N-representability conditions beyond T1 and T2: 6 electrons in 6 orbitals of uracil with its O1–C2 bond stretched to 2.35 Å

Uracil (C₄H₄N₂O₂, SMILES O=c1cc[nH]c(=O)[nH]1, with its heavy atoms numbered from the left), with its O1–C2 bond stretched from 1.21 to 2.35 Å. It lies in the xy plane. Bond lengths in Å: C3–C4 1.34. We keep 6 electrons in 6 atom-centred combinations of RHF/6-31G orbitals, and freeze the other 52. They are 1 = sp(C2), 2 = pz(C3), 3 = pz(C4), 4 = pz(O1), 5 = pz(C2), 6 = p(O1).

H = Σ h_pq E_pq + ½ Σ (pq|rs)(E_pq E_rs − δ_qr E_ps), where E_pq = a_p†a_q + b_p†b_q, and a and b annihilate up and down electrons. Our bounds are for this finite model, defined by these rounded integrals, with h_pq = h_qp, (pq|rs) = (qp|rs) = (rs|pq) and all others zero. All energies are in millihartree.
h11 = −2127, h22 = −1563, h33 = −1213, h44 = −2146, h55 = −1765, h66 = −2196, h16 = −59, h23 = −160, h24 = 1, h25 = −103, h35 = −28, h45 = −9
(11|11) = 681, (11|22) = 275, (11|33) = 182, (11|44) = 268, (11|55) = 537, (11|66) = 293, (22|22) = 605, (22|33) = 324, (22|44) = 150, (22|55) = 301, (22|66) = 156, (33|33) = 593, (33|44) = 112, (33|55) = 205, (33|66) = 115, (44|44) = 790, (44|55) = 210, (44|66) = 716, (55|55) = 578, (55|66) = 223, (66|66) = 801
(12|12) = 1, (14|14) = 1, (15|15) = 68, (16|16) = 5, (23|23) = 6, (25|25) = 4, (35|35) = 2, (46|46) = 40
(11|16) = 2, (11|23) = −1, (11|25) = −14, (11|35) = 6, (11|45) = −1, (22|23) = −5, (22|25) = −10, (22|35) = 6, (22|45) = −1, (33|16) = −1, (33|23) = −9, (33|35) = 6, (33|45) = −1, (44|16) = −22, (44|24) = 1, (44|25) = −2, (44|35) = 1, (44|45) = −5, (55|16) = −3, (55|23) = −1, (55|25) = −12, (55|35) = 5, (55|45) = −3, (66|16) = −24, (66|24) = 1, (66|25) = −3, (66|35) = 2, (66|45) = −4
(12|15) = −5, (13|15) = 2, (14|15) = 2, (14|46) = −2, (15|26) = 1, (15|46) = 3, (15|56) = 1, (16|45) = 1

We want a narrow window on the energy E of the lowest singlet. What should we reach for if even the three-index conditions T1 and T2 aren't enough? The variational 2-RDM (two-electron reduced density matrix) lower bound, or bootstrap, is a semidefinite program. Its unknowns are the one- and two-body moments (expectation values), and it minimizes ⟨H⟩ under conditions that the true state meets. The moments that it finds, the minimizer, need not be those of any state. They can be taken real, and averaged over spin rotations and the changes of orbitals' signs that leave H unchanged. We start with the sum rules ⟨N⟩ = 6, ⟨E_pq N⟩ = 6⟨E_pq⟩ and ⟨S²⟩ = 0, and with ⟨O†O⟩ ≥ 0 for every O that removes two electrons (the P condition), adds two (Q) or moves one (G). Once we have added the three-index conditions, we set a target for the gap. At each step we try several further conditions, and keep the cheapest that meets the target, or else the cheapest that gains at least three quarters as much as the best.

For orbital 1, say, n1 = E11, m1 = 2 − n1, q1 = n1 − 1, S1 is its spin, and z1 and s1 project on zero and single occupation. A configuration lists the number of electrons in each orbital. The upper bound comes from a trial state, here the lowest singlet eigenvector, at −7415.784. Its main configurations, with their weights rounded down, are 211200 29.2%, 220200 12.5%, 111201 9.2%, 111111 9.2%, 210210 4.7%, 120201 4.6%. Numbers are computed in floating point unless they are called proved. Proved bounds are rounded outwards. Unproved energies and gains can be off by 1 in their last digit, as we round them so that they add up. Working uses the printed numbers, an expectation value given without working uses the unrounded moments, and a 0 may be a small number rounded.

P, Q and G give −7442.140, which leaves a gap of 26.356. We show a few of the moments, rounded, in units of 10⁻³. We mostly pick ones that differ a lot from the trial state's, or that a test below depends on.
moment | meaning | trial state | minimizer
q1 | excess electrons in sp(C2) | 598 | 379
s1 | sp(C2) singly occupied | 354 | 592
s6 | p(O1) singly occupied | 354 | 556
z4 | pz(O1) empty | 65 | 36
S1·S6 | spin correlation of sp(C2) and p(O1) | −249 | −410
E52 | an electron from pz(C3) to pz(C2) | 432 | 471
E61² | a pair from sp(C2) to p(O1) | 110 | 41
Against the trial state, the minimizer changes the terms of H that move no electrons by −38.22. Among the others, it saves most on moving an electron from pz(C3) to pz(C2) (−8.90).

Erdahl's T1 condition is ⟨O†O + OO†⟩ ≥ 0 for any sum O of products of three annihilators. The three-body terms cancel. T2 is like T1, but for products of a creator followed by two annihilators. The negative eigenvalues of the whole T1 matrix, over spin orbitals, add up to −1029 in those units, with most weight on products of the orbitals 235 (7%), 146 (7%), 446 (7%) and 156 (6%). Those of T2 add up to −4197, led by 4†15 (4%), 5†46 (3%), 6†15 (3%) and 6†16 (3%).

To find the numbered tests, we scan thousands of simple inequalities at the minimizer, and pick a few that it breaks, favouring short ones with a large estimated gain. For contrast, we sometimes add one that it meets.

(1) An odd number of electrons in sp(C2), pz(O1) and p(O1) leaves a net spin. With Y = q1 − m4 + q6 + 1 and T = S1 + S4 + S6, Y + 2Tz is odd, so its square is at least 1, and averaging over rotations gives 3Y² + 4T² ≥ 3.
⟨Y²⟩ = ⟨3 + 2 q1 − m4 + 2 q6 − s1 + 2 z4 − s6 − 2 q1m4 + 2 q1q6 − 2 m4q6⟩ = 3000 + 2(379) − 470 + 2(−266) − 592 + 2(36) − 556 − 2(57) + 2(−341) − 2(149) = 586
⟨T²⟩ = ⟨¾ s1 + ¾ s4 + ¾ s6 + 2 S1·S4 + 2 S1·S6 + 2 S4·S6⟩ = ¾(592) + ¾(399) + ¾(556) + 2(−116) + 2(−410) + 2(70) ≈ 248
⟨3Y² + 4T² − 3⟩ = 3(586) + 4(248) − 3000 = −250, which is impossible. The trial state gives 3.5.

(2) X = m4 − q6, or 3 less the electrons in pz(O1) and p(O1), takes integer values, so X² ≥ X.
⟨X⟩ = ⟨m4 − q6⟩ = 470 − (−266) = 736
⟨X²⟩ = ⟨1 + m4 + 2 z4 − s6 − 2 m4q6⟩ = 1000 + 470 + 2(36) − 556 − 2(149) = 688
⟨½X(X − 1)⟩ = ½(688) − ½(736) = −24, which is impossible. The trial state gives 13.1.

T2′ extends T2 by letting each of its two squares add its own single annihilators, on any of the same orbitals, to O.
Adding all of T1, which costs 2695, leaves 7.987. Adding all of T2′ as well, which costs 30201, leaves 2.101.

Step 1. Together they give −7417.885, which leaves a gap of 2.101. We set a target of 0.15. The unit is now 10⁻⁴.
moment | meaning | trial state | minimizer
q1 | excess electrons in sp(C2) | 5984 | 5141
S1·S4 | spin correlation of sp(C2) and pz(O1) | −484 | −803
S4·S5 | spin correlation of pz(O1) and pz(C2) | −967 | −1326
E52 | an electron from pz(C3) to pz(C2) | 4321 | 4374
E54 | an electron from pz(O1) to pz(C2) | 3224 | 3401
Against the trial state, the minimizer changes the terms of H that move no electrons by −7.77. Among the others, it saves most on moving an electron from pz(C3) to pz(C2) (−1.02), then an electron from pz(O1) to pz(C2) (−0.80).

(3) X = m4 − q1 − q6, or 4 less the electrons in sp(C2), pz(O1) and p(O1), takes integer values, so X² ≥ X.
⟨X⟩ = ⟨m4 − q1 − q6⟩ = 3693 − 5141 − (−4052) = 2604
⟨X²⟩ = ⟨2 + m4 − s1 + 2 z4 − s6 − 2 q1m4 + 2 q1q6 − 2 m4q6⟩ = 20000 + 3693 − 4266 + 2(535) − 4280 − 2(1018) + 2(−4429) − 2(1341) = 2641
⟨½X(X − 1)⟩ = ½(2641) − ½(2604) = 18.5, so it holds. The trial state gives 73.

We can ask that a few orbitals have a positive reduced density matrix, with only the electron numbers and spins that the other orbitals can complete. Its higher moments are new unknowns, shared with any other condition on those orbitals. Three-positivity is ⟨O†O⟩ ≥ 0 for every O with terms of degree one and three, with the three-body moments as new unknowns.
A condition's cost is its number of Lagrange multipliers: one for an equation or inequality, and r(r + 1)/2 for each spin block with r rows, which makes 2034 for P, Q and G. Its least eigenvalue is that of its matrix at the current minimizer, in the moments' units, with a row for each distinct product of operators. Its gain is the rise in the bound when we add it and solve again. A density matrix has a row for each allowed state. Higher moments are chosen to make the least eigenvalue as large as possible, even where kept conditions share them.
To search for good orbitals for a type and size of condition, we find its least eigenvalue on up to 20 sets, and try those where it is lowest. Other candidates may just take the orbitals of a numbered test.
condition | cost | least eigenvalue | gain
density matrix of {1,4,6} | 105 | −3.7 | 1.185
density matrix of {1,2,4,6} | 860 | −1.7 | 1.349
density matrix of {1,3,4,6} | 860 | −1.7 | 1.390
density matrix of {1,4,5,6} | 860 | −1.7 | 1.696
density matrices of all triples | 2100 | −3.7 | 1.337
three-positivity on {1,4,5,6} | 5732 | −19 | 1.265
three-positivity on {1,2,4,5,6} | 21330 | −27 | 1.758
three-positivity on {1,3,4,5,6} | 21330 | −26 | 1.706
We keep the density matrix of {1,4,5,6}, and the gap falls to 0.405.

Step 2.
moment | meaning | trial state | minimizer
m4 | holes in pz(O1) | 3041 | 3113
S3·S4 | spin correlation of pz(C4) and pz(O1) | −292 | −320
S4·S5 | spin correlation of pz(O1) and pz(C2) | −967 | −1003
E52 | an electron from pz(C3) to pz(C2) | 4321 | 4335
E54 | an electron from pz(O1) to pz(C2) | 3224 | 3257

The Brillouin conditions are ⟨[H, E_pq]⟩ = 0, which holds in any eigenstate.
condition | cost | least eigenvalue | gain
Brillouin conditions | 15 | – | 0.004
density matrix of {2,3,5} | 105 | −0.37 | 0.051
density matrix of {1,2,3,5} | 860 | −0.13 | 0.133
density matrix of {2,3,4,5} | 860 | −0.15 | 0.132
density matrix of {2,3,5,6} | 860 | −0.12 | 0.057
three-positivity on {1,2,3,5} | 5732 | −2.9 | 0.073
three-positivity on {1,2,3,4,5} | 21330 | −4.5 | 0.204
three-positivity on {1,2,3,5,6} | 21330 | −3.7 | 0.199
three-positivity on {1,2,4,5,6} | 21330 | −2.3 | 0.206
We keep three-positivity on {1,2,4,5,6}, and the gap falls to 0.199.

Step 3. The unit is now 10⁻⁵.
moment | meaning | trial state | minimizer
m4 | holes in pz(O1) | 30412 | 30852
S3·S4 | spin correlation of pz(C4) and pz(O1) | −2918 | −3086
S3·S5 | spin correlation of pz(C4) and pz(C2) | −3451 | −3278
E52 | an electron from pz(C3) to pz(C2) | 43207 | 43280
E54 | an electron from pz(O1) to pz(C2) | 32236 | 32373

condition | cost | least eigenvalue | gain
density matrix of {2,3,5} | 105 | −2.0 | 0.044
density matrix of {1,2,3,5} | 860 | −0.81 | 0.115
density matrix of {2,3,4,5} | 860 | −1.0 | 0.085
density matrix of {2,3,5,6} | 860 | −0.70 | 0.064
three-positivity on {2,3,4,5} | 5732 | −29 | 0.055
three-positivity on {1,2,3,4,5} | 21330 | −39 | 0.125
three-positivity on {1,2,3,5,6} | 21330 | −33 | 0.121
We keep the density matrix of {1,2,3,5}, and the gap falls to 0.084.

These three additions cost 23050, and meet the target. Leaving out each addition in turn would lose 0.075, 0.188 and 0.115. With our additions but without T2′, the gap would be 0.135.

For the conditions that we kept, the Lagrange multipliers write H as a constant plus terms with nonnegative expectation values (a sum-of-squares certificate, too long to print). Rounding them and the trial state, checking in exact arithmetic and rounding the result outwards proves −7415.868 ≤ E ≤ −7415.783.
Evaluating the certificate in the trial state shows where the remaining gap is, rounded so as to add up: 0.001 in G, 0.001 in all of T1, 0.015 in all of T2′, 0.004 in the density matrix of {1,4,5,6}, 0.048 in three-positivity on {1,2,4,5,6} and 0.015 in the density matrix of {1,2,3,5}. The other conditions have under 0.001 each.